How low can the lattice energy of rigid-ion AgMnF₃ be, over all crystal structures?

Ions are modelled as classical hard spheres with central point charges: Ag⁺ of radius 1.15 Å, Mn²⁺ of radius 0.85 Å and F⁻ of radius 1.35 Å. Two ions that don't overlap have the energy Z_i Z_j/r, with r in Å, so the unit is e²/(4πε₀ Å), about 14.4 eV. The radii only define a model, which needn't reproduce a real compound. Bound E₀, the infimum of the Ewald energy per formula unit over all periodic arrangements with the composition AgMnF₃, at any density and with any cell.

Bounds are rounded outwards (lower ones down, upper ones up), and the separate crystals' energies up. Gaps come from the printed bounds, as does the final percentage saved, which is rounded up.

Onsager spreads each charge over its ion's surface. By Newton's theorem no pair energy changes, and the total with the self-energies Z²/(2R) is a nonnegative field energy. So E₀ ≥ −(1/1.15 + 4/0.85 + 3/1.35)/2 ≈ −(0.8696 + 4.7059 + 2.2222)/2 ≥ −3.90. Shells of like sign may overlap, since that only lowers their repulsion. So the cations' shells can grow by δ if the anions' shrink by δ. The best δ solves 1/(1.15 + δ)² + 4/(0.85 + δ)² = 3/(1.35 − δ)², and δ = 0.37 gives E₀ ≥ −(1/1.52 + 4/1.22 + 3/0.98)/2 ≈ −(0.6579 + 3.2787 + 3.0612)/2 ≥ −3.499.

The contact distances are Ag–Ag 2.3, Ag–Mn 2, Ag–F 2.5, Mn–Mn 1.7, Mn–F 2.2, F–F 2.7, and the radius ratios are 0.85 and 0.63. Each structure type (or its antitype) below has its free parameters tuned within a range and is shrunk until ions touch. Only the nearest shells are listed.
type | F around Ag | F around Mn | touching, to 0.5% | volume (Å³) | E, at most
ilmenite (c/a = 2.7) | 6 at 2.50, 3 at 3.83 | 6 at 2.20, 3 at 4.15 | Ag–F, Mn–F | 79.4 | −2.867
tilted perovskite (c/a = 2.36) | 3 at 2.50, 6 at 3.03 | 6 at 2.20, 6 at 4.38 | Ag–F, Mn–F | 77.3 | −2.863
cubic perovskite | 12 at 3.11, 24 at 5.39 | 6 at 2.20, 24 at 4.92 | Mn–F | 85.2 | −2.813
BaNiO₃ (c/a = 1) | 6 at 3.11, 6 at 3.71 | 6 at 2.20, 6 at 4.91 | Mn–F, F–F | 104 | −2.707
The first is R-3 (hexagonal axes) with a = 5.884 and c/a = 2.701, Mn at (0, 0, 0.34), Ag at (0, 0, 0.147), F at (0.281, −0.038, 0.258). Separate crystals, AgF (CsCl type, −0.705) + MnF₂ (rutile type, −2.186), give −2.891, which is lower.
The ilmenite type lies 0.632 above the better smearing bound. No shells overlap in it, so all of that is field energy.

More generally, replace each pair energy by a smooth h_ij(r) that is no larger beyond contact. If the matrix of Fourier transforms ĥ_ij(k) is positive semidefinite, the sum of h over all pairs and self-pairs is a sum of squares over k, so E₀ ≥ −[h_AgAg(0) + h_MnMn(0) + 3h_FF(0)]/2. A semidefinite program takes h_ij as a Gaussian-smoothed pair energy plus a polynomial in r² times a Gaussian, and interval arithmetic verifies it. Its dual is the relaxed optimum, a set of neighbour shells (uncertified, and counted only above 0.02 neighbours) that no crystal need have. Gaps are relative to the best lattice energy found.
method | F touching Ag | F touching Mn | h_AgAg(0), h_MnMn(0), h_FF(0) | lower bound | gap | seconds (per Gaussian width)
ionic radii | – | – | 0.870, 4.706, 0.741 | −3.90 | 35% | –
shifted radii | – | – | 0.658, 3.279, 1.020 | −3.499 | 21% | –
degree 3 | 6.88 | 11.5 | 0.5971, 2.8338, 0.9792 | −3.185 | 10% | 1.0
degree 7 | 4.74 | 11.1 | 0.548, 2.647, 1.010 | −3.113 | 7.7% | 1.6
degree 15 | 4.89 | 10.9 | 0.546, 2.632, 1.011 | −3.106 | 7.4% | 2.7
degree 23 | 4.89 | 10.9 | 0.546, 2.632, 1.011 | −3.106 | 7.4% | 5.8
So −3.106 ≤ E₀ ≤ −2.891.

nearest shells | relaxed optimum | ilmenite type
Ag around Ag | 4.35 at 5.49 | 3 at 3.45, 1 at 4.67
Mn around Ag | 5.27 at 3.56, 1.14 at 5.13 | 1 at 3.07, 3 at 4.06
F around Ag | 4.89 at 2.50, 4.23 at 4.15 | 6 at 2.50, 3 at 3.83
Mn around Mn | 10.4 at 3.24, 6.22 at 4.76 | 3 at 3.40, 1 at 5.09
F around Mn | 10.9 at 2.20, 9.98 at 3.79 | 6 at 2.20, 3 at 4.15
F around F | 10.3 at 2.70, 18.4 at 4.19 | 1 at 2.79, 2 at 3.08
Without the hard cores between like charges, the bound falls to −3.128, and the optimum has F–F pairs at 2.59.

So forming AgMnF₃ from the separate crystals above can save at most 7.5% of their lattice energy.